⁵²Fe in the d3/2–f7/2 shell model with pairing and quadrupole forces

⁵²Fe is modelled as ten protons and ten neutrons outside an inert ³²S core, in the finite basis of the orbits 0d3/2 and 0f7/2 at ε = 0 and 2.9 MeV. They interact only through isovector pairing of time-reversed states, with G = 0.5 MeV (so that a J = 0 pair in one orbit gains (j + ½)G), and the force −0.15 MeV·(r₁r₂/b²)² P₂(cos θ₁₂) between distinct nucleons, for oscillator orbitals of length b. Bound the ground-state energy E, the lowest of 448 levels.

Bounds are rounded outwards (lower ones down, upper ones up). Gaps come from the printed numbers.

Diagonal elements of the interaction V, in MeV:
d3/2–d3/2, J = 0…3: −1.37, −0.07, 0.22, −0.07
d3/2–f7/2, J = 2…5: −0.34, 0.11, 0.29, −0.16 (T = 0) and −0.34, 0.11, 0.29, −0.16 (T = 1)
f7/2–f7/2, J = 0…7: −2.72, −0.59, −0.34, −0.03, 0.24, 0.38, 0.24, −0.34
Between J = 0 pairs in d3/2, f7/2, V ≈ [−1.37, −1.41; −1.41, −2.72].

Average over all determinants of protons (d3/2)⁴ (f7/2)⁶, neutrons (d3/2)⁴ (f7/2)⁶. Pair counts times means of the unrounded V, isospin 0 then 1, are 10·(−0.0735) + 18·(−0.0442) for d3/2–d3/2 and 20.25·(−0.0804) + 45.75·0.0319 for f7/2–f7/2, with a mean of 0 for the other 96 pairs. With Σε = 34.8, this centroid gives E ≤ 33.11.

H is the sum over 190 pairs of V + (ε₁ + ε₂)/19, whose lowest eigenvalues, with their (J, T), are at least −3.402 (0⁺, 1), −0.385 (0⁺, 1), −0.281 (1⁺, 0), −0.185 (2⁻, 0), −0.185 (2⁻, 1), −0.074 (1⁺, 0), −0.074 (3⁺, 0), −0.033 (2⁺, 1), −0.033 (7⁺, 0) and −0.005 (5⁻, 0). So E ≥ 190·(−3.402) ≥ −646.38. By Yang's bound one pair state holds at most 20·6/(2·24) = 5/2 pairs, so filling the multiplets gives E ≥ (15/2)·(−3.402) + (15/2)·(−0.385) + (15/2)·(−0.281) + (25/2)·(−0.185) + (75/2)·(−0.185) + (15/2)·(−0.074) + (35/2)·(−0.074) + (75/2)·(−0.033) + (75/2)·(−0.033) + (35/2)·(−0.005) ≥ −44.18.

Minimizing ⟨H⟩ over two-body density matrices that obey necessary conditions gives a lower bound. Coupled to good angular momentum, the matrix has 24 entries. D, Q and G require ⟨O†O⟩ ≥ 0 for O = aa, a†a† and a†a, and T1 and T2 require ⟨O†O + OO†⟩ ≥ 0 for a†a†a† and a†a†a, in blocks labelled by the rank, parity and isospin of O. Where a row's optimum clearly violates a block not yet imposed, one is named.
conditions | blocks, largest size | E ≥ | gap | violated eigenvalue | time
D | 16, 2 | −646.26 | 9619% | G(1⁺, 0): −15 | 10 ms
DQ | 32, 2 | 13.84 | 176% | G(1⁺, 0): −0.45 | 30 ms
DG | 40, 2 | 23.51 | 37% | Q(5⁺, 0): −0.17 | 40 ms
DQG | 56, 2 | 25.33 | 11% | T2(3/2⁻, 1/2): −0.042 | 50 ms
+T1 | 89, 7 | 25.33 | 11% | T2(3/2⁻, 1/2): −0.042 | 0.1 s
+T2 | 128, 20 | 26.00 | 1.7% | – | 0.3 s
From above, Hartree–Fock (0.2 s) gives 29.64 and diagonalization in the better parity sector (228 states, 0.1 s) gives 26.12. So 26.00 ≤ E ≤ 26.12 MeV, with the lower bound from the +T2 row, whose own certificate isn't printed. Gaps to that upper bound are shares of 6.99 MeV, the trial state's gain below the centroid.

In the trial state, the DQG certificate's squares make up its gap of 0.79 MeV (Q 71%, G 29%). Of its 24 G blocks, these matter most. Listed, from unrounded values, are the lowest eigenvalue at the DQ optimum, the MeV lost if the block is dropped, its squares' value in the trial state, and the main transitions in its leading square.
block | eigenvalue | loss | value | transitions
(3⁺, 0) | −0.45 | 0.49 | 0.07 | 60% f7/2→f7/2, 40% d3/2→d3/2
(7⁺, 0) | −0.45 | 0.38 | 0.07 | 100% f7/2→f7/2
(5⁺, 0) | −0.45 | 0.31 | 0.07 | 100% f7/2→f7/2
(0⁺, 1) | 0.11 | 0.16 | 0.002 | 57% f7/2→f7/2, 43% d3/2→d3/2
(5⁻, 0) | −0.20 | 0.15 | 0.01 | 94% f7/2→d3/2, 6% d3/2→f7/2
(1⁺, 0) | −0.45 | 0.11 | <0.001 | 100% d3/2→d3/2
(4⁻, 0) | −0.20 | 0.10 | 0.01 | 95% f7/2→d3/2, 5% d3/2→f7/2
(3⁻, 0) | −0.20 | 0.081 | 0.01 | 95% f7/2→d3/2, 5% d3/2→f7/2

The orbits' occupations (uncertified), and the number of pairs in the fullest J = 0 isotriplet, with I the total spin:
optimum | d3/2 | f7/2 | pairs | ⟨I²⟩
DQ | 7.56 | 12.44 | 7.79 | −115.4
DQG | 7.90 | 12.10 | 3.85 | 0.0
+T1 | 7.90 | 12.10 | 3.85 | 0.0
+T2 | 7.89 | 12.11 | 3.74 | 0.2
Hartree–Fock | 8.00 | 12.00 | 3.00 | 14.0
diagonalization | 7.90 | 12.10 | 3.77 | 0

With ⟨H⟩ ≤ 26.12 added, the last rung proves that the lowest state has, on average, 7.75 to 7.98 nucleons in d3/2 and 12.02 to 12.25 in f7/2.